A strict-correlation bound on the ground state of four electrons hopping on 8 sites of a face-centred cubic lattice

A finite lattice model has four spin-polarized electrons, at most one per site. With coordinates in units of 1/√2, the sites are A (1,0,0), B (1,1,1), C (1,0,2), D (2,1,2), E (0,0,3), F (1,1,3), G (0,2,3), H (2,2,3). The Coulomb pair energy 100/r is rounded to w = 100, 71, 58, 50, 45, 38 at squared distances r² = 1, 2, 3, 4, 5, 7. With n_i counting the particles on site i, the Hamiltonian is Ĥ = T + W, where W is the total repulsion and T hops with amplitude −t = −50 along the bonds AB, BC, BD, CD, CE, CF, DF, DH, EF, FG, FH. E₀ is its lowest eigenvalue.

Bounds are rounded outwards (lower ones down, upper ones up). Gaps come from the printed numbers.

The pair energies are
    B   C   D   E   F   G   H
A 100  71  58  45  45  38  38
B     100 100  58  71  58  58
C         100 100 100  58  58
D              58 100  58 100
E                 100  71  50
F                     100 100
G                          71

Upper bounds. Without hopping, the best configuration (list of occupied sites) is AEGH, with repulsion 45 + 38 + 38 + 71 + 50 + 71 = 313, so E₀ ≤ 313. A trial vector from diagonalizing 70 states gives E₀ ≤ 118.48, with ⟨n⟩ = A 0.76, B 0.28, C 0.33, D 0.35, E 0.57, F 0.26, G 0.87, H 0.58. Gaps are relative to the 194.52 that hopping gains.

Lower bounds. For any potential u, Ĥ = (T + Σ u_i n_i) + (W − Σ u_i n_i). The first part describes free fermions, and is at least the sum of its lowest filled levels, which are rounded down here. The second is classical, and is at least its minimum over the 70 configurations.
1. Take u = 0. The filled levels sum to −167.01 − 61.41 − 30.91 − 12.31 = −271.64. The classical minimum is 313, at AEGH. So E₀ ≥ 41.36 (gap 40%).
2. Take the mean field of the trial occupations, Σ_{j≠i} w_ij ⟨n_j⟩, rounded and shifted: u = (0, 116, 120, 109, 57, 160, 28, 52). The filled levels sum to −61.64 − 16.40 + 23.00 + 35.30 = −19.74. The classical minimum is 487 − 448 = 39, at BCFH. So E₀ ≥ 19.26 (gap 51%).
3. Maximize over u, which is Kohn–Sham theory with the strictly correlated functional, and round: u = (0, 69, 67, 56, 30, 101, 30, 25). The filled levels sum to −104.66 − 26.77 + 4.20 + 18.49 = −108.74. The classical minimum is 412 − 200 = 212, at ABFG (tied with ACGH, ADEG, ADFG, BCGH, BEFH and BEGH). So E₀ ≥ 103.26 (gap 7.8%).

Before u is rounded, mixtures of the free ground states and of the classical minima share one density, A 0.76, B 0.30, C 0.34, D 0.36, E 0.56, F 0.28, G 0.82, H 0.58 (uncertified). The determinant of the filled levels is itself a trial state, with energy at most 120.5. The gap of 15.22 has two sources: the trial vector lies 1.54 above step 3's sum of levels and 13.68 above its classical minimum. Eight of the vector's likeliest configurations are
configuration | repulsion W | Σu | W − Σu above its minimum | probability
AEGH | 45 + 38 + 38 + 71 + 50 + 71 = 313 | 85 | 16 | 0.151
ADEG | 58 + 45 + 38 + 58 + 58 + 71 = 328 | 116 | 0 | 0.133
ACGH | 71 + 38 + 38 + 58 + 58 + 71 = 334 | 122 | 0 | 0.130
BEGH | 58 + 58 + 58 + 71 + 50 + 71 = 366 | 154 | 0 | 0.065
ACDG | 71 + 58 + 38 + 100 + 58 + 58 = 383 | 153 | 18 | 0.056
AFGH | 45 + 38 + 38 + 100 + 100 + 71 = 392 | 156 | 24 | 0.043
AEFG | 45 + 45 + 38 + 100 + 71 + 100 = 399 | 161 | 26 | 0.039
BDEG | 100 + 58 + 58 + 58 + 58 + 71 = 403 | 185 | 6 | 0.036

Changing the hopping, with u optimized anew and each gap relative to that hopping's gain:
t | E₀ ≥, with u = 0 | E₀ ≥, best u | E₀ ≤ | gap
2 | 302.1 | 312.2631 | 312.2930 | 4.2%
5 | 285.8 | 308.02 | 308.59 | 13%
20 | 204.3 | 251.38 | 260.00 | 16%
50 | 41.3 | 103.26 | 118.48 | 7.8%
200 | −773.5 | −698.40 | −679.31 | 1.9%